Temple and Schur bounds for Fe₅ as a square pyramid

All 5 sites are Fe³⁺ (s = 5/2). H = Σ J Sᵢ·Sⱼ over 8 bonds (model values, cm⁻¹):
J = 50 on 1–5, 2–5, 3–5, 4–5
J = 25 on 1–2
J = 20 on 1–4, 2–3, 3–4
Bound E(S), the lowest energy of total spin S, and find the ground state's spin.

Bounds are rounded outwards (lower ones down, upper ones up), and the squared elements w and the terms of Schur's sum are rounded up. Errors and differences come from the printed numbers.

With S(…) summing spins, H is H₀ = 20 S(1,3)·S(2,4) + 50 S(1,2,3,4)·S₅ plus V = 5 S₁·S₂. If S(1,3), S(2,4) and S(1,2,3,4) have spins a, b and c, H₀ has Kambe's levels ε = −10 a(a+1) − 10 b(b+1) − 15 c(c+1) + 25 S(S+1) − 218.75. Also 5 S₁·S₂ ≥ −5×(5/2)×(5/2 + 1) = −43.75.

By Weyl, a sector's nth level is at least its nth ε − 43.75; ρ is this bound for n = 2. Its first Kambe state has ⟨H⟩ = η ≥ E, where each bond of V adds J × projection factors × the dot product of the groups it joins. V's squared elements w to other states follow from 6j symbols, and only nonzero ones are listed. Temple gives E ≥ η − Σw/(ρ − η) if η < ρ. The Schur complement gives E ≥ L if L < ρ and Σ w/(ε − 43.75 − L) ≤ η − L.

S = 5/2, 111 multiplets: (a, b, c) = (5, 5, 5) at ε = −1050, (4, 5, 5) at −950, (5, 4, 5) at −950, (5, 5, 4) at −900, …
  η = −1050 + 5×(1/2)×(1/2)×(−15) = −1068.75, and ρ = −993.75.
  To (4, 5, 5) at −950: w = 5²×25/6 < 104.17
  To (5, 4, 5) at −950: w = 5²×25/6 < 104.17
  To (4, 4, 5) at −850: w = 5²×25/27 < 23.149
  Temple: E ≥ −1068.75 − 231.489/75 ≥ −1071.84.
  Schur: L = −1071.56 works, as 104.17/77.81 + 104.17/77.81 + 23.149/177.81 ≤ 1.3388 + 1.3388 + 0.1302 = 2.8078 ≤ 2.81.

S = 7/2, 120 multiplets: (a, b, c) = (5, 5, 6) at ε = −1055, (4, 5, 6) at −955, (5, 4, 6) at −955, (5, 5, 5) at −875, …
  η = −1055 + 5×(1/2)×(1/2)×(−9) = −1066.25, and ρ = −998.75.
  To (4, 5, 6) at −955: w = 5²×119/24 < 123.959
  To (5, 4, 6) at −955: w = 5²×119/24 < 123.959
  To (4, 4, 6) at −855: w = 5²×17/27 < 15.7408
  Temple: E ≥ −1066.25 − 263.6588/67.5 ≥ −1070.16.
  Schur: L = −1069.83 works, as 123.959/71.08 + 123.959/71.08 + 15.7408/171.08 ≤ 1.74394 + 1.74394 + 0.09201 = 3.57989 ≤ 3.58.

S = 3/2, 84 multiplets: (a, b, c) = (5, 5, 4) at ε = −1025, (4, 5, 4) at −925, (5, 4, 4) at −925, (5, 5, 3) at −905, …
  η = −1025 + 5×(1/2)×(1/2)×(−20) = −1050, and ρ = −968.75.
  To (4, 5, 4) at −925: w = 5²×25/8 = 78.125
  To (5, 4, 4) at −925: w = 5²×25/8 = 78.125
  To (4, 4, 4) at −825: w = 5²×175/144 < 30.39
  Temple: E ≥ −1050 − 186.64/81.25 ≥ −1052.30.
  Schur: L = −1052.05 works, as 78.125/83.3 + 78.125/83.3 + 30.39/183.3 ≤ 0.938 + 0.938 + 0.166 = 2.042 ≤ 2.05.

S = 9/2, 115 multiplets: (a, b, c) = (5, 5, 7) at ε = −1040, (4, 5, 7) at −940, (5, 4, 7) at −940, (3, 5, 7) at −860, …
  η = −1040 + 5×(1/2)×(1/2)×(−2) = −1042.5, and ρ = −983.75.
  To (4, 5, 7) at −940: w = 5²×21/4 = 131.25
  To (5, 4, 7) at −940: w = 5²×21/4 = 131.25
  To (4, 4, 7) at −840: w = 5²×17/48 < 8.855
  Temple: E ≥ −1042.5 − 271.355/58.75 ≥ −1047.12.
  Schur: L = −1046.73 works, as 131.25/62.98 + 131.25/62.98 + 8.855/162.98 ≤ 2.084 + 2.084 + 0.055 = 4.223 ≤ 4.23.

Diagonalization certifies −1070.77892 ≤ E(5/2) ≤ −1070.77891. Errors from that upper end, relative to η − E ≈ −1068.75 + 1070.77891 = 2.02891, with Schur and Ritz keeping the lowest Kambe states exactly:
  Weyl: ≥ −1093.75 (1132%)
  Temple: ≥ −1071.84 (52%)
  1 state: ≥ −1071.56 (38%), ≤ −1068.75 (100%)
  3 states: ≥ −1070.794 (0.74%), ≤ −1070.713 (3.2%)
  6 states: ≥ −1070.7869 (0.39%), ≤ −1070.732 (2.3%)
  9 states: ≥ −1070.77939 (0.024%), ≤ −1070.7756 (0.16%)
Second-order perturbation theory, −1068.75 − 104.17/100 − 104.17/100 − 23.149/200 ≈ −1070.95, is too low by 8.4% of η − E.

For other spins Weyl gives E(11/2) ≥ −1048.75 from (5, 5, 8), E(1/2) ≥ −1023.75 from (5, 5, 3), E(13/2) ≥ −993.75 from (5, 5, 9), and no less for the rest. So S = 5/2 is lowest, by between −1069.83 + 1070.77891 = 0.94891 and −1066.25 + 1070.77892 = 4.52892 cm⁻¹.